A particle in a polyiamond of 31 triangles

·· ·· ▲A ▼B ▲C ▼D ▲E ▼F ··
·· ▲G ▼H ▲I ▼J ▲K ▼L ▲M ▼N
▲O ▼P ▲Q ▼R ▲S ▼T ▲U ▼V ··
▼W ▲X ▼Y ▲Z ▼a ▲b ▼c ▲d ··
·· ·· ·· ·· ·· ▼e ·· ·· ··

These equilateral triangles of side 1 are joined along their common edges. Bound the lowest eigenvalue λ₁ of the continuum −∇² with hard walls. How much must be known about the higher levels?

Bounds are rounded outwards (lower ones down, upper ones up), and the tabulated levels μ are rounded down and Ritz values up. Gaps come from the printed bounds.

The area is 31√3/4, so Faber–Krahn gives λ₁ ≥ 1.353. Along the three lattice directions, chord lengths ℓ are at most (4, 4, 4) in H, I, J, K, R, S, T, U, a, b and c; (4, 4, 3) in A, B, C, G, L, M, P, Q, V, Y and Z; (4, 3, 3) in D and E. Each chord costs at least π²/ℓ², |∇ψ|² is 2/3 of the three squared derivatives' sum, and no triangle, listed or not, has a smaller Σ1/ℓ² than the first, so λ₁ ≥ (2π²/3)(1/16 + 1/16 + 1/16) ≥ 1.233.

Crouzeix–Raviart functions are linear on each triangle and match only at edge midpoints. Their lowest level μ obeys μu = 16u − 4s, where s sums u over the other edges of an edge's two triangles. By Collatz–Wielandt, the largest s/u for any positive u on the 38 inner edges bounds μ from below:

edge | u | s | s/u ≤
AB | 19 | 34 + 34 = 68 | 3.579
AH | 34 | 19 + 37 + 68 = 124 | 3.648
BC | 34 | 19 + 36 + 67 = 122 | 3.589
CD | 36 | 34 + 67 + 30 = 131 | 3.639
CJ | 67 | 34 + 36 + 86 + 89 = 245 | 3.657
DE | 30 | 36 + 22 + 50 = 108 | 3.600
EF | 22 | 30 + 50 = 80 | 3.637
EL | 50 | 30 + 22 + 78 + 51 = 181 | 3.620
GH | 37 | 34 + 32 + 68 = 134 | 3.622
GP | 32 | 37 + 27 + 53 = 117 | 3.657
HI | 68 | 34 + 37 + 86 + 90 = 247 | 3.633
IJ | 86 | 67 + 68 + 90 + 89 = 314 | 3.652
IR | 90 | 68 + 86 + 80 + 95 = 329 | 3.656
JK | 89 | 67 + 86 + 78 + 94 = 325 | 3.652
KL | 78 | 50 + 89 + 94 + 51 = 284 | 3.642
KT | 94 | 89 + 78 + 96 + 80 = 343 | 3.649
LM | 51 | 50 + 78 + 23 + 33 = 184 | 3.608
MN | 23 | 51 + 33 = 84 | 3.653
MV | 33 | 51 + 23 + 46 = 120 | 3.637
OP | 27 | 32 + 11 + 53 = 96 | 3.556
OW | 11 | 27 + 11 = 38 | 3.455
PQ | 53 | 32 + 27 + 80 + 54 = 193 | 3.642
QR | 80 | 90 + 53 + 54 + 95 = 292 | 3.650
QY | 54 | 53 + 80 + 28 + 36 = 197 | 3.649
RS | 95 | 90 + 80 + 96 + 81 = 347 | 3.653
ST | 96 | 94 + 95 + 81 + 80 = 350 | 3.646
Sa | 81 | 95 + 96 + 48 + 56 = 295 | 3.642
TU | 80 | 94 + 96 + 46 + 55 = 291 | 3.638
UV | 46 | 33 + 80 + 55 = 168 | 3.653
Uc | 55 | 80 + 46 + 46 + 28 = 200 | 3.637
WX | 11 | 11 + 28 = 39 | 3.546
XY | 28 | 54 + 11 + 36 = 101 | 3.608
YZ | 36 | 54 + 28 + 48 = 130 | 3.612
Za | 48 | 81 + 36 + 56 = 173 | 3.605
ab | 56 | 81 + 48 + 46 + 28 = 203 | 3.625
bc | 46 | 55 + 56 + 28 + 28 = 167 | 3.631
be | 28 | 56 + 46 = 102 | 3.643
cd | 28 | 55 + 46 = 101 | 3.608

So μ ≥ 16 − 4×245/67 = 92/67, from CJ. Liu's bound 1/λ₁ ≤ 1/μ + (0.1893h)² allows for what such functions miss on triangles of side h. With h = 1 it gives λ₁ ≥ 1.308. From above, take a continuous piecewise linear ψ with these values on the lattice with h = 1/2, where dots lie on the wall:

             ·   ·   ·   ·   ·   ·   ·
           ·   5   7   7   5   2   ·
         ·   7  12  13  12   8   ·   ·   ·
       ·   8  14  18  17  14   8   2   ·
     ·   7  14  19  20  18  12   5   ·
   ·   5  11  16  19  18  14   7   ·
 ·   3   7  11  14  15  13   8   ·
   ·   3   5   7   8   8   6   3   ·
     ·   ·   ·   ·   ·   3   ·   ·   ·
                       ·   ·
                         ·

With Σψ² = 5788 and Σψψ′ = 15661 over neighbouring pairs, λ₁ ≤ 32(17364 − 15661)/(17364 + 15661) ≤ 1.651. On finer meshes, the same two methods give:

h | edges | μ | lower | upper | gap/upper | time
1/2 | 169 | 1.524 | 1.503 | 1.642 | 8.5% | 10 ms
1/4 | 710 | 1.5536 | 1.548 | 1.593 | 2.8% | 30 ms
1/8 | 2908 | 1.5637 | 1.562 | 1.578 | 1.0% | 70 ms
1/16 | 11768 | 1.567445 | 1.5671 | 1.5723 | 0.33% | 0.9 s (also bounding λ₂ to λ₅)

The finest mesh also proves λ₂ ≥ ρ = 3.6. For a normalized trial state u of energy Λ < ρ and a field σ with div σ = −Λu, let η² = ∫|σ − ∇u|². Lehmann–Goerisch gives 1/λ₁ ≤ 1/Λ + ρη²/(Λ²(ρ − Λ)).

degree | triangles | η² | lower | upper Λ | gap/upper | time
2 | 124 | 0.0084 | 1.561 | 1.576 | 0.95% | 20 ms
4 | 124 | 0.00191 | 1.5674 | 1.57087 | 0.22% | 30 ms
2 | 204, graded | 0.0013 | 1.5685 | 1.5709 | 0.15% | 20 ms
4 | 284, graded | 9.3×10⁻⁶ | 1.569657 | 1.569674 | 0.0011% | 60 ms

Keep degree 4 without grading, whose lowest Ritz values are 1.5709, 3.615, 4.187 and 6.078. With n states, ρ must bound level n + 1 and exceed the n-th of these.

n | source of ρ | ρ | λ₁ ≥ | gap/1.5709
1 | two equal discs (Krahn–Szegő) | 2.70 | 1.5663 | 0.29%
1 | h = 1/2 | 3.37 | 1.5673 | 0.23%
1 | h = 1/4 | 3.53 | 1.5674 | 0.22%
1 | h = 1/16 | 3.60 | 1.5674 | 0.22%
2 | h = 1/16 | 4.17 | 1.5677 | 0.20%
4 | h = 1/16 | 7.59 | 1.5684 | 0.16%